Ground-state bootstrap of three planar rotors with dipole-like coupling

The angles φⱼ have period 2π, and nⱼ = −i ∂/∂φⱼ has no cut-off. H = 0.5n₁² + 2n₂² + 0.5n₃² + V, with
  V = −4 cos φ₂ − 2 cos φ₃ − 6 cos(φ₁ + φ₃) − 2 cos(φ₁ − φ₃) − 6 cos(φ₂ + φ₃) − 2 cos(φ₂ − φ₃).
Bound the ground energy E₀ on both sides.

Bounds, including derived ones, are rounded outwards (lower ones down, upper ones up). Gaps and growth factors come from the printed numbers.

The ground state is invariant under (φ₁, φ₂, φ₃) → (−φ₁, −φ₂, −φ₃). For an angle θ, write i[H, θ] = 2κm with [θ, m] = i, and V′ = i[m, V]. The stationarity of m sin tθ is the recursion 2κt⟨m cos tθ m⟩ = ⟨V′ sin tθ⟩ − ½κt³⟨cos tθ⟩. For instance, at t = 1:
  θ = φ₁ + φ₃: κ = 1, m = 0.5n₁ + 0.5n₃, V′ = sin φ₃ + 6 sin(φ₁ + φ₃) + 3 sin(φ₂ + φ₃) − sin(φ₂ − φ₃)
    ⟨m cos θ m⟩ = 1.5 + 0.25⟨cos φ₁⟩ + 0.25⟨cos(φ₁ + φ₂)⟩ − 0.25⟨cos(φ₁ + φ₃)⟩ + 0.75⟨cos(φ₁ − φ₂)⟩ − 0.25⟨cos(φ₁ + 2φ₃)⟩ − 1.5⟨cos(2φ₁ + 2φ₃)⟩ − 0.75⟨cos(φ₁ + φ₂ + 2φ₃)⟩ − 0.25⟨cos(φ₁ − φ₂ + 2φ₃)⟩
  θ = φ₁ − φ₃: κ = 1, m = 0.5n₁ − 0.5n₃, V′ = −sin φ₃ + 2 sin(φ₁ − φ₃) − 3 sin(φ₂ + φ₃) + sin(φ₂ − φ₃)
    ⟨m cos θ m⟩ = 0.5 + 0.25⟨cos φ₁⟩ + 0.75⟨cos(φ₁ + φ₂)⟩ − 0.25⟨cos(φ₁ − φ₃)⟩ + 0.25⟨cos(φ₁ − φ₂)⟩ − 0.25⟨cos(φ₁ − 2φ₃)⟩ − 0.5⟨cos(2φ₁ − 2φ₃)⟩ − 0.25⟨cos(φ₁ + φ₂ − 2φ₃)⟩ − 0.75⟨cos(φ₁ − φ₂ − 2φ₃)⟩

For a real periodic F, H is the local energy ε = (H exp F)/exp F plus a positive form in the operators ∂ⱼ − ∂ⱼF. Take
  F = 1.3 cos φ₂ + 1.2 cos φ₃ + 1.5 cos(φ₁ + φ₃) + cos(φ₁ − φ₃) + 0.3 cos(φ₂ + φ₃) − 0.1 cos(φ₂ − φ₃)
  ∂₁F = −1.5 sin(φ₁ + φ₃) − sin(φ₁ − φ₃)
  ∂₂F = −1.3 sin φ₂ − 0.3 sin(φ₂ + φ₃) + 0.1 sin(φ₂ − φ₃)
  ∂₃F = −1.2 sin φ₃ − 1.5 sin(φ₁ + φ₃) + sin(φ₁ − φ₃) − 0.3 sin(φ₂ + φ₃) − 0.1 sin(φ₂ − φ₃)
  ε = −3.8 − 1.5 cos φ₁ − 1.52 cos φ₂ − 1.92 cos φ₃ − 0.075 cos(φ₁ + φ₂) − 4.5 cos(φ₁ + φ₃) − cos(φ₁ − φ₃) − 0.175 cos(φ₁ − φ₂) + 1.645 cos 2φ₂ − 5.25 cos(φ₂ + φ₃) − 2.25 cos(φ₂ − φ₃) + 0.405 cos 2φ₃ + 0.9 cos(φ₁ + 2φ₃) + 0.6 cos(φ₁ − 2φ₃) + 0.78 cos(2φ₂ + φ₃) − 0.26 cos(2φ₂ − φ₃) + 0.18 cos(φ₂ + 2φ₃) − 0.06 cos(φ₂ − 2φ₃) + 1.125 cos(2φ₁ + 2φ₃) + 0.5 cos(2φ₁ − 2φ₃) + 0.225 cos(φ₁ + φ₂ + 2φ₃) − 0.05 cos(φ₁ + φ₂ − 2φ₃) − 0.075 cos(φ₁ − φ₂ + 2φ₃) + 0.15 cos(φ₁ − φ₂ − 2φ₃) + 0.1125 cos(2φ₂ + 2φ₃) + 0.0125 cos(2φ₂ − 2φ₃)
A sum of squares proves ε ≥ −16.03, so E₀ ≥ −16.03.

At level L, an operator O combines products of up to L of V's exponentials, and of up to L − 1 with one nⱼ. Every state has ⟨O†O⟩ ≥ 0, and the ground state is stationary and has ⟨O†[H, O]⟩ ≥ 0 too. The least and greatest ⟨H⟩ that they allow bound E₀, by exactly checked semidefinite duals. The gap is from the lower bound to the best trial energy, relative to the zero-point energy, E₀ − min V ≈ 6.59.

L | operators | lower, from ⟨O†O⟩ alone | lower | upper | gap | seconds
1 | 16 | −15.77 | −15.73 | none | 0.049 | 0.1
2 | 100 | −15.417 | −15.4071 | −5.02 | 2.4×10⁻⁴ | 48

Trial states give E₀ ≤ −15.308 (a product state) and E₀ ≤ −15.4055 (all |nⱼ| ≤ 9). With constraints left out at level 2:

restriction | lower | distance from the best trial energy grows by
only multiples of one term's angle | −15.4084 | ×1.8
no product of two exponentials | −15.419 | ×8.4
no new operator uses φ₁ + φ₃ | −15.4097 | ×2.6

The constraints bound other means too. The last two columns are uncertified.

mean of | certified at level 2, with ⟨H⟩ ≤ the trial energy | an optimum of ⟨O†O⟩ ≥ 0 at level 1 | product state
cos(φ₁ − φ₃) | [0.81638, 0.81683] | 0.81 | 0.85
cos(φ₁ + φ₃) | [0.86920, 0.86960] | 0.87 | 0.85
cos(φ₂ − φ₃) | [0.76775, 0.76841] | 0.77 | 0.80
cos(φ₂ + φ₃) | [0.81601, 0.81664] | 0.82 | 0.80

O = 0.1 sin φ₂ − sin φ₃ + 0.9 sin(φ₁ + φ₃) + 0.5 sin(φ₁ − φ₃) has zero mean, ⟨O[H, O]⟩ ≤ 0.925 and ⟨O²⟩ ≥ 0.383, so E₁ − E₀ ≤ 2.416 (diagonalization gives 2.303). The harmonic approximation min V + ½Σω, with min V ≈ −22 and ω ≈ 2.53, 4.19, 7.07, gives −15.105, which is provably too high.